A lower bound from overlapping impurity models for a C₁₁H₁₁ radical with one octagon in the Hubbard model

The molecule is C₁₁H₁₁, with the SMILES [CH2]C1=CC=CC=CC(=C)C1=C. Its 11 carbons, numbered in that order, have one π orbital each, and the 11 bonds are 1–2–…–9, 10–11, 2–10 and 8–10. The Hamiltonian is H = −t Σ hᵢⱼ + U Σ nᵢ↑nᵢ↓, where hᵢⱼ = Σσ (c†ᵢσ cⱼσ + h.c.) hops along a bond. Here t = 1 and U = 1, so energies are in units of t.

We bound E₀, the lowest energy of this finite lattice model with 11 π electrons, by writing H as small impurity models plus free electrons.

Bounds are rounded outwards (lower ones down, upper ones up, after a tiny safety margin that can shift even round values). Gaps and their percentages come from the printed numbers.

The Hückel levels are ±2.236, ±1.618 (twice), ±0.618 (twice) and 0, so 11 free electrons leave an open shell, with one in the orbital at 0. The best determinant found gives −10.733 and a Lanczos vector of spin 1/2 over 213,444 determinants gives E₀ ≤ −10.942. The difference, 0.209, serves as the correlation energy.

Let P be the spin-summed density matrix of free electrons at a temperature τ. For τ = 0.2, the best of seven tried for single atoms, the chemical potential is 0.00 and the occupations, each rounded from its full value, are over 1.99 (×3), 1.91 (×2), 1.00, 0.09 (×2) and under 0.01 (×3). In P, atom i is tied to just one other orbital, its bath fᵢ ∝ Σ Pᵢⱼcⱼ over j ≠ i. Since n↑n↓ = 0.5(n − 1)² + 0.5(n − 1), we take from H, for each atom, the two-orbital piece 0.5(nᵢ − 1)² − vΣσ(c†ᵢσfᵢσ + h.c.), with fᵢ normalized. What remains has no interaction, and the lowest energies of all the parts add up to a lower bound, although the fᵢ overlap. A piece's lowest energy is 0.25 − √(0.0625 + 4v²). Below, fᵢ is row i of 100P, rounded and without its smallest entries, for the first of the equivalent atoms; v is tuned; and the slack is the piece's mean in the symmetry-averaged trial state less its bound.

atoms | fᵢ ∝ | v | energy ≥ | slack
1, 9 | 74c₂ − 25c₄ − 25c₁₁ + 14c₆ − 11c₈ | 0.19 | −0.2049 | 0.058
2, 8 | 74c₁ + 49c₃ + 38c₁₀ − 11c₅ − 11c₉ | 0.52 | −0.8197 | 0.018
3, 7 | 67c₄ + 49c₂ − 18c₆ − 18c₁₁ | 0.21 | −0.2388 | 0.073
4, 6 | 67c₃ + 61c₅ − 25c₁ − 18c₇ + 14c₉ − 5c₁₀ | 0.4 | −0.5882 | 0.019
5 | 61c₄ + 61c₆ + 14c₁₁ − 11c₂ − 11c₈ | 0.22 | −0.2561 | 0.074
10 | 81c₁₁ + 38c₂ + 38c₈ − 5c₄ − 5c₆ | 0.48 | −0.7421 | 0.015
11 | 81c₁₀ − 25c₁ − 25c₉ − 18c₃ − 18c₇ + 14c₅ | 0.3 | −0.4001 | 0.014

The 11 pieces add up to at least −5.1015. H's one-body matrix less theirs has eigenvalues e = ±1.4216, ±0.8779, ±0.8725, ±0.0054, ±0.0032 and 0, and the remainder is Σ e(n − 1) over those orbitals. With 11 electrons Σ e(n − 1) is at least −6.362, so E₀ ≥ −6.362 − 5.1015 = −11.4635. The 11 pieces' slacks add up to 0.439, which is 84% of the 0.5215 between this and the upper bound.

With P unrounded, τ sets how far the baths reach. A piece can also be a bond with its baths (orthogonalized to it and each other), any one-body terms and tuned shares of U. Each bound is found and verified in about 0.1 s for atoms and 0.5 s for bonds, and gaps are shares of the correlation energy.

τ | neighbours' share of Σ Pᵢⱼ², i ≠ j | E₀ ≥ from 11 atoms | gap | E₀ ≥ from 11 bonds | gap
0.1 | 87% | −11.470 | 253% | −11.202 | 124%
0.2 | 89% | −11.460 | 248% | −11.187 | 117%
0.3 | 93% | −11.473 | 254% | −11.171 | 110%
0.5 | 97% | −11.607 | 318% | −11.171 | 110%
0.7 | 99% | −11.733 | 378% | −11.200 | 123%
1 | 99% | −11.836 | 428% | −11.235 | 140%
2 | 99.9% | −11.942 | 478% | −11.272 | 158%

At τ = 0.5, the 14 connected triples with their baths (up to six orbitals, 14 s) give E₀ ≥ −11.081, a gap of 67%. Without baths, the bounds and gaps are −13.417 (1184%) for atoms, −12.584 (786%) for bonds, −11.897 (457%) for triples and −11.313 (178%) for connected sets of four. At best, −11.081 ≤ E₀ ≤ −10.942. At other U, the best of those temperatures give:

U | best determinant | E₀ ≤ | τ | E₀ ≥ from atoms | gap | τ | E₀ ≥ from bonds | gap
0.5 | −12.069 | −12.122 | 0.1 | −12.372 | 472% | 0.2 | −12.228 | 200%
2 | −8.236 | −8.926 | 0.5 | −10.018 | 158% | 0.7 | −9.300 | 54%
4 | −5.074 | −6.140 | 1 | −7.810 | 157% | 1 | −6.613 | 44%
8 | −2.695 | −3.526 | 2 | −4.998 | 177% | 2 | −3.900 | 45%